Casimir inequalities for the spin-½ Heisenberg J₁–J₃ chain

Each site n ∈ ℤ has a spin Sₙ of length ½ (ħ = 1), and

H = Σₙ [2 Sₙ·Sₙ₊₁ + Sₙ·Sₙ₊₃].

Bound the ground-state energy per site, e, in exact rationals by adding angular momenta.

Bounds and percentage ranges are rounded outwards (lower ends down, upper ends up). The gap and percentages come from the printed bounds.

Averaged over n, let x = ⟨Sₙ·Sₙ₊₁⟩ and y = ⟨Sₙ·Sₙ₊₃⟩, so that e = 2x + y. A block here is two groups of spins, with one coupling inside each and one between them. The pairs in a group of total length A add up to [A(A + 1) − Σs(s + 1)]/2, and groups of lengths A ≥ B have a scalar product in [−B(A + 1), AB]. A block's lowest level is a linear inequality on the means, and a linear program combines these.

Single bonds give x ≥ −3/4 and y ≥ −3/4, so e ≥ −3/2 − 3/4 = −9/4 = −2.25.

Blocks of three spins:
- S₂·(S₁ + S₃) ≥ −½×(1 + 1), so x ≥ −1/2 (the last optimum had −3/4).
- S₁·(S₂ + S₄) ≥ −½×(1 + 1), so x + y ≥ −1 (was −3/2).
Then e = x + (x + y) ≥ −1/2 − 1 = −3/2 = −1.5. An optimal point is x = −1/2, y = −1/2.

Blocks of four spins:
- S₂·(S₁ + S₃ + S₅) ≥ −½×(3/2 + 1), so 2x + y ≥ −5/4 (was −3/2).
Then e = (2x + y) ≥ −5/4 = −1.25. An optimal point is x = −5/12, y = −5/12. Such blocks of five or six gain nothing in x and y alone.

All two-group blocks of up to six among seven consecutive spins, with 6 unknowns, stay at −5/4.

From above, take products of blocks in which two groups at full length are coupled to their least total spin. The projection theorem gives the moments, and a bond between blocks has their product. Periods of 1, 2, 3, 4 and 6 sites were searched.
- Single spins, repeated every two sites: point S₁ up and S₂ down. Then x = −1/4 and y = −1/4, so e ≤ −3/4 = −0.75.
- Pairs: nothing lower was found.
- Up to four spins, repeated every four sites: couple S₁ + S₃ (spin 1) with S₂ + S₄ (spin 1) to a singlet, so that, for example, ⟨S₁·S₂⟩ = −1/2. Then x = (−3×1/2 + 0)/4 = −3/8 and y = (−1/2 + 3×0)/4 = −1/8, so e ≤ −7/8 = −0.875.

Numerically, weighted clusters of 13 spins certify e ≥ −1.111 (5 s), and a matrix-product state of bond dimension 32 certifies e ≤ −1.088 (0.8 s). The gap between the rational bounds −5/4 and −7/8 is 0.375, about 34% of |e| ≈ 1.088. By the numerical bounds, the rational lower bound's own error is 37 to 44% of that gap.

The matrix-product state has x = −0.418 and y = −0.253 (uncertified).

With coupling J on the y bonds, e = 2x + Jy. Other blocks then matter too:
- S₄·(S₁ + S₃ + S₅ + S₇) ≥ −½×(2 + 1), so x + y ≥ −3/4.
- S₄·(S₁ + S₇) ≥ −½×(1 + 1), so y ≥ −1/2.

J | optimal x, y | e ≥
0 to 2 | −1/2, −1/4 | −1 − (1/4)J
2 to 8 | −1/4, −1/2 | −1/2 − (1/2)J